Slowest relaxation of collisions that conserve two charges

N particles react by
A + C ⇌ 2B, k = 4 forward, 3 back
A + E ⇌ B + D, k = 4 forward, 1 back
B + E ⇌ C + D, k = 3 forward, 1 back
at rates k·nn′/N, or k·n(n − 1)/N for like reactants. Bound the master equation's least nonzero decay rate Δ, over all compositions, as N → ∞.

All bounds are rounded outwards (lower ones down, upper ones up). The percentage width comes from the printed bounds.

Write dp/dt = −Hp/N. Detailed balance holds at A:B:C:D:E = 1:2:3:2:1, so H is similar to a sum of positive terms hᵢⱼ, one for each pair of particles. It conserves n(B) + 2n(C) − n(D) and n(B) + 2n(C) + n(E). Two particles: H = [[4,−6], [−4,6]] on AC,BB; H = [[4,−1], [−4,1]] on AE,BD; H = [[3,−1], [−3,1]] on BE,CD; and H = 0 on any other pair. So a pair term has norm 10.

Upper bounds. The fractions obey a′ = −4ac − 4ae + 3b² + bd, b′ = 8ac + 4ae − 6b² − bd − 3be + cd, c′ = −4ac + 3b² + 3be − cd, d′ = 4ae − bd + 3be − cd, e′ = −4ae + bd − 3be + cd. Near an equilibrium, linear observables are eigenfunctions up to an error of order 1/√N, so each nonzero eigenvalue x of the linearized dynamics is at least Δ. Among the species present, its matrix is minus the Jacobian. For absent species it is instead minus the rate matrix of one such particle in that background, which counts as lost when a reaction leaves two of them. A search for equilibria with low x gave these examples. By composition A:B:C:D:E,
0:0:1:0:0 has [[4,0,0,0,0], [0,0,0,0,0], [0,0,0,0,0], [0,0,0,1,0], [0,0,0,0,0]], x³(x − 1)(x − 4) = 0, so Δ ≤ 1.
0:0:0:1:0 has [[0,0,0,0,0], [0,1,0,0,0], [0,0,1,0,0], [0,0,0,0,0], [0,0,0,0,0]], x³(x − 1)² = 0, so Δ ≤ 1.
1:0:0:12:0 has [[0,0,0,0,0], [0,12,0,0,−4], [0,0,16,0,0], [0,0,0,0,0], [0,−12,0,0,4]]/13, x³(13x − 16)² = 0, so Δ ≤ 16/13.
0:0:18:0:1 has [[76,0,0,0,0], [0,3,0,−18,0], [0,0,0,0,0], [0,−3,0,18,0], [0,0,0,0,0]]/19, x³(19x − 21)(x − 4) = 0, so Δ ≤ 21/19.
0:0:0:12:1 has [[4,−12,0,0,0], [−4,15,−12,0,0], [0,−3,12,0,0], [0,0,0,0,0], [0,0,0,0,0]]/13, x³(169x² − 403x + 204) = 0, so Δ ≤ (31 − √145)/26 ≤ 0.7292.
27:6:1:324:18 has [[76,−360,108,−6,108], [−80,450,−540,5,−90], [4,−90,432,1,−18], [−72,270,324,7,−126], [72,−270,−324,−7,126]]/376, x³(17672x² − 51277x + 33875) = 0, so Δ ≤ 1.018.

Lower bounds. H² sums products of pair terms that coincide (≥ 0), share one particle (T) or are disjoint (R ≥ 0). If T + tR ≥ κH for n particles and some fixed t, averaging over the n-subsets of N particles gives T + tR(n − 3)/(N − 3) ≥ κH(N − 2)/(n − 2). For large N the left side is at most H², so Δ ≥ κ/(n − 2). For n = 3, κ is the least generalized eigenvalue away from the zero mode. On the classes of connected states on which H acts, leaving out repeated spectra:
AAC,ABB: H = [[8,−6], [−8,6]], T = [[32,−24], [−32,24]], κ = 4
ABC,BBB: H = [[4,−18], [−4,18]], T = [[48,−216], [−48,216]], κ = 12
ABE,ACD,BBD: H = [[7,−1,−2], [−3,5,−6], [−4,−4,8]], T = [[28,0,−14], [0,8,−12], [−28,−8,26]], 8κ² − 49κ + 56 = 0, κ = (49 − √609)/16
ACE,BBE,BCD: H = [[8,−6,−1], [−4,12,−1], [−4,−6,2]], T = [[32,−54,1], [−36,90,−6], [4,−36,5]], 3κ² − 28κ + 39 = 0, κ = (14 − √79)/3
ADE,BDD: H = [[4,−2], [−4,2]], T = [[4,−2], [−4,2]], κ = 1
AEE,BDE,CDD: H = [[8,−1,0], [−8,4,−2], [0,−3,2]], T = [[32,−7,2], [−56,13,−4], [24,−6,2]], κ² − 5κ + 1 = 0, κ = (5 − √21)/2
BEE,CDE: H = [[6,−1], [−6,1]], T = [[18,−3], [−18,3]], κ = 3
So Δ ≥ 0.208.
For n = 4, t = 1, κ is the least generalized eigenvalue away from the zero mode. On the worst classes of connected states on which H acts, leaving out repeated spectra:
AABE,AACD,ABBD: H = [[11,−1,−2], [−3,9,−6], [−8,−8,8]], T + R = [[88,0,−22], [0,48,−36], [−88,−48,58]], 4κ² − 55κ + 176 = 0, κ = (55 − √209)/8
AADE,ABDD: H = [[8,−2], [−8,2]], T + R = [[40,−10], [−40,10]], κ = 5
AAEE,ABDE,ACDD,BBDD: H = [[16,−1,0,0], [−16,8,−2,−4], [0,−3,6,−6], [0,−4,−4,10]], T + R = [[192,−19,2,4], [−304,65,−4,−40], [48,−6,18,−24], [64,−40,−16,60]], 3κ³ − 65κ² + 385κ − 610 = 0, κ = 2.560
ABCE,ACCD,BBBE,BBCD: H = [[11,−2,−18,−2], [−3,10,0,−6], [−4,0,27,−1], [−4,−8,−9,9]], T + R = [[135,−18,−486,0], [−27,66,108,−48], [−108,16,594,−24], [0,−64,−216,72]], 29κ³ − 1014κ² + 9141κ − 23976 = 0, κ = 4.997
ABEE,ACDE,BBDE,BCDD: H = [[14,−1,−2,0], [−6,9,−6,−2], [−8,−4,14,−2], [0,−4,−6,4]], T + R = [[154,−11,−40,6], [−66,55,−54,−4], [−160,−36,154,−20], [72,−8,−60,18]], 23κ³ − 554κ² + 3868κ − 7315 = 0, κ = 3.067
ACCE,BBCE,BCCD: H = [[12,−6,−1], [−8,12,−2], [−4,−6,3]], T + R = [[96,−78,2], [−104,120,−14], [8,−42,12]], 2κ² − 28κ + 71 = 0, κ = (14 − 3√6)/2
ACEE,BBEE,BCDE,CCDD: H = [[12,−6,−1,0], [−4,18,−1,0], [−8,−12,5,−4], [0,0,−3,4]], T + R = [[96,−108,−6,4], [−72,252,−15,4], [−48,−180,36,−20], [24,36,−15,12]], 4κ³ − 93κ² + 561κ − 720 = 0, κ = 1.756
ADDE,BDDD: H = [[4,−3], [−4,3]], T + R = [[8,−6], [−8,6]], κ = 2
ADEE,BDDE,CDDD: H = [[8,−2,0], [−8,5,−3], [0,−3,3]], T + R = [[40,−16,6], [−64,28,−12], [24,−12,6]], κ² − 7κ + 4 = 0, κ = (7 − √33)/2
AEEE,BDEE,CDDE: H = [[12,−1,0], [−12,7,−2], [0,−6,2]], T + R = [[96,−14,2], [−168,44,−10], [72,−30,8]], κ² − 12κ + 26 = 0, κ = 6 − √10
BCEE,CCDE: H = [[6,−2], [−6,2]], T + R = [[24,−8], [−24,8]], κ = 4
BEEE,CDEE: H = [[9,−1], [−9,1]], T + R = [[54,−6], [−54,6]], κ = 6
So Δ ≥ 0.313.

Lower bounds on Δ as n grows. Knabe's version uses only the n-particle gap ε and the pair term's norm, and the other columns are κ/(n − 2):
n | largest matrix | gap ε of H ≥ | Knabe (ε − 10)/(n − 2) | t = 0 | t = 1 | t = 100 | seconds
3 | 3 | 4.354 | none | 0.208 | 0.208 | 0.208 | 0.08
4 | 4 | 4.837 | none | 0.313 | 0.313 | 0.313 | 0.1
5 | 6 | 5.394 | none | 0.381 | 0.381 | 0.381 | 0.2
7 | 9 | 6.641 | none | 0.469 | 0.469 | 0.469 | 0.5
10 | 16 | 8.708 | none | 0.547 | 0.547 | 0.547 | 1
15 | 31 | 12.44 | 0.187 | 0.621 | 0.621 | 0.621 | 3

So 0.621 ≤ Δ ≤ 0.7292, a width of 15% of the upper bound. A worst state (uncertified) at n = 15, t = 100 has mean composition 2:<1:5:90:3%, against 0:0:0:92:8% for the best equilibrium above.